Weighted clusters for the spin-1/2 Heisenberg model in a field on the pendant-spin lonsdaleite lattice, J = (1, 1, 1), h = 1

Spins 1/2 sit on the infinite lonsdaleite lattice with one extra site hanging from every site. Its 3D cell has eight sites (A1 to A4, B1 to B4), and A2(−1,0,0) is A2 shifted by (−1,0,0) cells. Each cell's twelve bonds form three symmetry classes:
class 1, J₁ = 1: A1–A2, A1–A2(−1,0,0), A1–A2(0,1,0), A3–A4, A3–A4(−1,0,0), A3–A4(0,1,0) (making sheets)
class 2, J₂ = 1: A1–A3, A2–A4(0,0,−1) (making dimers)
class 3, J₃ = 1: A1–B1, A2–B3, A3–B4, A4–B2 (to the pendant sites, making dimers)
H = Σ J Sᵢ·Sⱼ − h Σ Sᶻᵢ counts each bond once, with h = 1 and ħ = 1. Bound the ground-state energy per site, e.

Bounds are rounded outwards (lower ones down, upper ones up), and the levels in the term-by-term sum down. Unless stated otherwise, gaps and percentages come from the printed numbers.

Let c₁, c₂, c₃ be the means of ⟨S·S⟩ over each class and m(A), m(B) those of ⟨Sᶻ⟩ over each letter's sites. Then e = 0.75 c₁ + 0.25 c₂ + 0.5 c₃ − 0.5 m(A) − 0.5 m(B). Let each bond take the field 0.2 |J| from an A site and |J| from a B site. One bond splits by its total Sᶻ, with levels −0.75, 0.25, 0.05, 0.45 in classes 1 and 2; −0.25 ± √0.41, −0.35, 0.85 in class 3. Term by term, e ≥ −0.75 − (1/2) × 0.8904 = −1.1952.

Any state bounds e from above. These repeat a unit along the given cell vectors, perhaps with commuting or disjoint gates on top, so that interval arithmetic can evaluate them on the infinite lattice.
optimized unit | repeated by | e ≤
eight unentangled spins | (1,0,0) (0,1,0) (0,0,1) | −0.5386
eight spins with 12 commuting gates exp(−iθSᶻSᶻ), one a bond, in local axes | (1,0,0) (0,1,0) (0,0,1) | −0.6164
two 12-site clusters | (1,3,0) (1,0,0) (0,0,1) | −0.5938
one 16-site cluster joined by two 4-site gates | (1,2,0) (1,1,−1) (1,0,0) | −0.6161

For Anderson's cluster bound, spread one cell's total couplings, 6 for c₁, 2 for c₂, 4 for c₃, −4 for m(A) and −4 for m(B), over the matching terms in a cluster, to make an operator W. Averaged over its symmetry copies, ⟨W⟩ = 8e in the ground state, so e ≥ λ/8 for its lowest eigenvalue λ. The weights can be tuned, and other terms added with weights that cancel over equivalent places, since neither changes that average. These are six of 48 clusters tried with tuned weights, each the best trade-off of bound and simplicity in its size range, except V, picked as a weaker contrast:
I, A1 with its five neighbours: A1, A3, B1, A2, A2(−1,0,0), A2(0,1,0)
II, A1 with its five neighbours and two further sites: A1, A2, A3, A2(−1,0,0), A2(0,1,0), B1, B3(−1,0,0), B3(0,1,0)
III, a class-2 bond with its eight neighbours: A1, A3, B1, B4, A2, A4, A2(−1,0,0), A2(0,1,0), A4(−1,0,0), A4(0,1,0)
IV, a class-1 bond with its eight neighbours and two further sites: A1, A2, B1, B3, A3, A4(0,0,−1), A4, A3(0,0,−1), A1(1,0,0), A1(0,−1,0), A2(−1,0,0), A2(0,1,0)
V, a class-3 bond with its four neighbours and six further sites: A1, B1, A3, B4, A2, A2(−1,0,0), A2(0,1,0), A4(0,0,−1), A4(−1,0,−1), A4(0,1,−1), A3(0,0,−1), B4(0,0,−1)
VI, a class-1 bond with its eight neighbours and four further sites: A1, A2, B1, B3, A3, A4(0,0,−1), A4, A3(0,0,−1), B4, B2(0,0,−1), A1(1,0,0), A1(0,−1,0), A2(−1,0,0), A2(0,1,0)

The table has certified lower bounds on e, with the number of free weights in brackets. The gap is from a row's best bound to the best trial state's energy, relative to that energy's magnitude, 0.6164.
cluster | sites | bonds by class | equal weights | tuned weights | added pair terms | added three-site terms | gap | seconds
I | 6 | 3+1+1 | −0.9166 | −0.6798 (2) | none free | none free | 10% | 0.4
II | 8 | 3+1+3 | −0.7465 | −0.6769 (6) | −0.6702 (20) | −0.6688 (70) | 8.5% | 2
III | 10 | 6+1+2 | −0.8215 | −0.6723 (1) | none free | none free | 9.1% | 1
IV | 12 | 7+2+2 | −0.8403 | −0.6697 (5) | −0.6594 (19) | −0.6584 (76) | 6.8% | 25
V | 12 | 6+4+3 | −0.7754 | −0.6767 (10) | −0.6694 (32) | −0.6685 (117) | 8.5% | 42
VI | 14 | 7+2+4 | −0.7912 | −0.6675 (7) | −0.6570 (31) | not run | 6.6% | 15
On VI, tuned weights close 71% of the gap from −0.7912 and added pair terms 6.0%.

Number the sites of IV from 1 to 12. Each row's terms share its weight evenly.
for | terms | equal weight | mean in a ground state of that W | tuned weight
c₁ | 1–2 | 6/7 | 0.035 | 2.11
c₁ | 1–11, 1–12, 2–9, 2–10 | 24/7 | −0.357 | 3.72
c₁ | 5–7, 6–8 | 12/7 | −0.686 | 0.17
c₂ | 1–5, 2–6 | 2 | −0.205 | 2
c₃ | 1–3, 2–4 | 4 | −0.461 | 4
m(A) | 1, 2 | −0.8 | −0.290 | −3.42
m(A) | 5, 6 | −0.8 | 0.169 | −0.2
m(A) | 7, 8 | −0.8 | −0.176 | −0.04
m(A) | 9, 10, 11, 12 | −1.6 | 0.446 | −0.34
m(B) | 3, 4 | −4 | 0.405 | −4
Equal weights let c₁ be −0.686 on 5–7 but 0.035 on the equivalent 1–2. Tuning gives these two terms the weights 0.085 and 2.1, and both means become −0.345 in a mixture of the tuned W's lowest states. For total Sᶻ = 0, 1, 2, 3, 4, W's lowest levels are −5.3149, −5.3571, −5.3573, −5.2990, −5.1184, and no other sector goes below the least of them. With these rounded weights, interval Cholesky factorization proves W ≥ −5.3574, so e ≥ −0.6697.

That optimum still tells apart operators that the lattice makes equivalent. Added terms equalize the sets (a), (b) and (c) in turn, each the best of up to four tried, using seven of the 14 further free weights.
set | added terms | mean just before its turn | weight
(a) | SˣSˣ + SʸSʸ on 1–6, 2–5 | 0.174 | −0.01
(a) | SˣSˣ + SʸSʸ on 1–7, 2–8 | 0.148 | −1.46
(a) | SˣSˣ + SʸSʸ on 5–11, 5–12, 6–9, 6–10 | 0.206 | 1.36
(a) | SˣSˣ + SʸSʸ on 7–9, 7–10, 8–11, 8–12 | 0.188 | 0.11
(b) | Sᶻ₁Sᶻ₆, Sᶻ₂Sᶻ₅ | 0.064 | 0.08
(b) | Sᶻ₁Sᶻ₇, Sᶻ₂Sᶻ₈ | 0.042 | −1.28
(b) | Sᶻ₆Sᶻ₉, Sᶻ₆Sᶻ₁₀, Sᶻ₅Sᶻ₁₁, Sᶻ₅Sᶻ₁₂ | 0.087 | 1.18
(b) | Sᶻ₇Sᶻ₉, Sᶻ₇Sᶻ₁₀, Sᶻ₈Sᶻ₁₁, Sᶻ₈Sᶻ₁₂ | 0.059 | 0.02
(c) | SˣSˣ + SʸSʸ on 1–4, 2–3 | 0.101 | −0.67
(c) | SˣSˣ + SʸSʸ on 3–11, 3–12, 4–9, 4–10 | 0.126 | 0.67
The ten earlier weights are now 2.12, 3.92, −0.04, 2, 4, −3.26, −0.21, −0.09, −0.44, −4. With this rounding, W ≥ −5.2949, so e ≥ −0.6619, a gain of 0.0078. With unrounded weights, the three steps bring 35%, 52% and 13% of the gain. The table's −0.6594 comes from a separate certificate, with all 19 free weights tuned to seven decimals.

The best lower bound is the table's entry for VI with added pair terms, whose certificate isn't printed. So −0.6570 ≤ e ≤ −0.6164, which is 0.0778 to 0.1184 below the unentangled state's −0.5386.
uncertified mean | optimum of cluster VI | best trial state | difference × coefficient in e
c₁ | −0.3413 | −0.3010 | 0.0302
c₂ | −0.3373 | −0.3010 | 0.0091
c₃ | −0.1691 | −0.1720 | −0.0015
m(A) | 0.0286 | 0.0403 | −0.0059
m(B) | 0.4354 | 0.4187 | 0.0084
The last column adds up to 0.0403, which differs from cluster VI's gap of 0.0406 owing to rounding.

Retuning cluster IV, without added terms, at other values of h gives these bounds, beside some of its uncertified means:
h | e ≥ | m(A) | m(B)
0.25 | −0.5484 | 0.0002 | 0.11
0.5 | −0.5729 | 0.01 | 0.27
0.75 | −0.6161 | 0.02 | 0.38
1.25 | −0.7298 | 0.06 | 0.45
1.5 | −0.7951 | 0.08 | 0.46
2 | −0.9380 | 0.12 | 0.48
Used as a trial state at another h, the original ground state has energy e + (−0.5 m(A) − 0.5 m(B))(h − 1), which can't be below that row's bound. Since e ≤ −0.6164, h = 2 gives 0.5 m(A) + 0.5 m(B) ≤ (−0.9380 + 0.6164)/(−1) ≤ 0.322 and h = 0.25 gives 0.5 m(A) + 0.5 m(B) ≥ (−0.5484 + 0.6164)/0.75 ≥ 0.090.